The least nuclear charge that holds eight bosons, one of charge −1, three of charge −3 and four of charge −6

In the continuum, bosons of unit mass, one of charge −1, three of charge −3 and four of charge −6, surround a fixed charge Z: H = Σ (pᵢ²/2 − Zqᵢ/rᵢ) + Σ qᵢqⱼ/rᵢⱼ, with qᵢ their charges' magnitudes. Bound Z*, the infimum of the Z at which the bottom E of its spectrum is an eigenvalue.

Bounds are rounded outwards (lower ones down, upper ones up). Gaps come from the printed bounds.

1. Lieb's argument. Let ψ be a normalizable ground state, and take the inner product of (H − E)ψ = 0 with rᵢψ, the weight being cut off far away if need be. The Hamiltonian without particle i is at least E, and the kinetic term is positive, as rp² + p²r > 0 by Hardy's inequality. So Σⱼ qᵢqⱼ⟨rᵢ/rᵢⱼ⟩ < Zqᵢ. Summed over any group, with rᵢ + rⱼ ≥ rᵢⱼ, this gives (Σq)² − Σq² < 2ZΣq. Taking in more and more of the particles:
Charge −6: Z > (24² − 4·36)/48 = 9
Charges −3 and −6: Z > (33² − (3·9 + 4·36))/66 = 153/11 ≥ 13.90
All particles: Z > (34² − (1 + 3·9 + 4·36))/68 = 246/17 ≥ 14.47

2. Adding the last particle. Multiply a lowest state of the others by e^(−ζr), whose normalized density has a potential nowhere above ζ. Symmetry needn't be imposed, as the lowest energy is always bosonic. The energy changes by at most ζ²/2 − (Z − 33)ζ for a charge −1, ζ²/2 − 3(Z − 31)ζ for a charge −3 and ζ²/2 − 6(Z − 28)ζ for a charge −6. For Z > 33 each can be negative, so E lies below every threshold, and is an eigenvalue by the HVZ theorem.

Result: 14.47 ≤ Z* ≤ 33. Relative to the charge that makes it neutral, 34, the gaps are 70.6% (charge −6), 56.2% (charges −3 and −6) and 54.5% (all particles).

At Z = 35, the best ζ in step 2 shows that removal costs I ≥ 2²/2 for a charge −1, 12²/2 for a charge −3 and 42²/2 for a charge −6. The Hamiltonian without particle i is then at least E + Iᵢ, and step 1 sharpens to Σ Iᵢ⟨rᵢ⟩ < ZΣq − Σ qᵢqⱼ, over pairs. That gives 2⟨r⟩₁ + 216⟨r⟩₃ + 3528⟨r⟩₆ < 35·34 − 492 = 698, where the subscript is q. So the mean radii are below 349, 3.24 and 0.198.

Second case. Bosons of unit mass, two of charge −1, two of charge −3 and one of charge −6, surround a fixed charge Z: H = Σ (pᵢ²/2 − Zqᵢ/rᵢ) + Σ qᵢqⱼ/rᵢⱼ, with qᵢ their charges' magnitudes.

1. Lieb's argument.
Charges −3 and −6: Z > (12² − (2·9 + 36))/24 = 3.75
All particles: Z > (14² − (2 + 2·9 + 36))/28 = 5

2. Adding the last particle. The energy changes by at most ζ²/2 − (Z − 13)ζ for a charge −1, ζ²/2 − 3(Z − 11)ζ for a charge −3 and ζ²/2 − 6(Z − 8)ζ for a charge −6. For Z > 13 each can be negative, so E lies below every threshold, and is an eigenvalue by the HVZ theorem.

Result: 5 ≤ Z* ≤ 13. Relative to the charge that makes it neutral, 14, the gaps are 66.1% (charges −3 and −6) and 57.1% (all particles).

At Z = 15, the best ζ in step 2 shows that removal costs I ≥ 2²/2 for a charge −1, 12²/2 for a charge −3 and 42²/2 for a charge −6. That gives 4⟨r⟩₁ + 144⟨r⟩₃ + 882⟨r⟩₆ < 15·14 − 70 = 140, where the subscript is q. So the mean radii are below 35, 0.973 and 0.159.